The transverse-field Ising model on a sawtooth chain of 5 triangles, at Γ = 0.5

With Pauli matrices on 11 sites, H = C − Γ Σ Xᵢ and C = Σ J ZᵢZⱼ over 15 bonds:
J = 1 on 1–2, 1–3, 2–3, 3–4, 3–5, 4–5, 5–6, 5–7, 6–7, 7–8, 7–9, 8–9, 9–10, 9–11, 10–11
Bound the lowest energy E₀.

Bounds are rounded outwards (lower ones down, upper ones up), and the values g(b) are rounded down before they are summed. Errors come from the printed bounds.

C is least, −5, in 486 configurations, such as {1,5,9} down, which frustrates 2–3, 3–4, 6–7, 7–8, 10–11. So −5 − 11×0.5 = −10.5 ≤ E₀ ≤ −5.5, the energy with every X = 1. Give each site half of its bonds' energy, of size at most ½Σ|J|. Xᵢ anticommutes with that, so E₀ ≥ −7×√(0.5² + 1²) − 4×√(0.5² + 2²) ≥ −16.073. That ignores frustration. Sharing out only 0.1C, and bounding the rest by C's minimum, E₀ ≥ −0.9×5 − 7×√(0.5² + 0.1²) − 4×√(0.5² + 0.2²) ≥ −10.224.

No off-diagonal element is positive, so E₀ ≥ min Hψ/ψ over configurations, for any ψ > 0 (Barta). Take ψ = r^(C/2) with r = 0.61. If flipping site i raises C by 2bᵢ, then Hψ/ψ = Σ g(bᵢ) with g(b) = −b/2 − 0.5×0.61ᵇ, which is at least −2.07 at b = 4, −1.187 at 2, −0.5 at 0, −0.344 at −2, −1.612 at −4. The worst configuration at each value of C:
C | configurations | down spins of the worst | Hψ/ψ
−5 | 486 | {1,5,9} | 2g(4) + g(2) + 8g(0) ≥ −9.327
−1 | 810 | {3,7} | 2g(4) + 6g(0) + 3g(−2) ≥ −8.172
3 | 540 | {1,5} | g(4) + g(2) + 4g(0) + 4g(−2) + g(−4) ≥ −8.245
7 | 180 | {3} | g(4) + 3g(0) + 5g(−2) + 2g(−4) ≥ −8.514
11 | 30 | {1} | g(2) + g(0) + 6g(−2) + 3g(−4) ≥ −8.587
15 | 2 | {} | 7g(−2) + 4g(−4) ≥ −8.856
So Barta's bound is E₀ ≥ −9.327.

The eigenvector certifies −8.81291 ≤ E₀ ≤ −8.81290. It has mean X ≈ 0.78, and weight ≈ 0.90 on the 486 minima of C. Optimized Barta and Rayleigh bounds, with sizes counted after symmetry, and errors from that upper end relative to the 3.3129 that it gains below −5.5:
  log ψ ∝ C (1 parameter): −9.319 (15%) and −8.785 (0.84%)
  a weight per bond (7 parameters): −9.190 (11%) and −8.788 (0.75%)
  + ZᵢZⱼ at distance 2 (13 parameters): −8.957 (4.3%) and −8.8085 (0.13%)
  + all ZᵢZⱼ (21 parameters): −8.941 (3.9%) and −8.8095 (0.10%)
  + any function of each bᵢ (25 parameters, 0.1 s): −8.846 (1.0%) and −8.8125 (0.012%)
Minimizing ⟨H⟩ subject only to ⟨O†O⟩ ≥ 0 needs no enumeration. It gives −9.538 (22%; 68 moments) with O spanned by 1 and single Paulis, −9.297 (15%; 146 moments) with bond ZZ too and −8.8169 (0.12%; 850 moments, 0.4 s) with all bond strings.

The two simple lower bounds at other fields, each retuned, with wC shared out among the sites and the rest bounded by C's minimum:
Γ | w | anticommutation ≥ | r | Barta ≥ | E₀ ≤
0.25 | 0.05 | −7.62 | 0.51 | −7.10 | −6.78
1 | 0.25 | −15.44 | 0.715 | −14.04 | −13.37
3 | 0.7 | −36.31 | 0.8645 | −34.60 | −34.06
10 | 1 | −111.15 | 0.953 | −110.58 | −110.35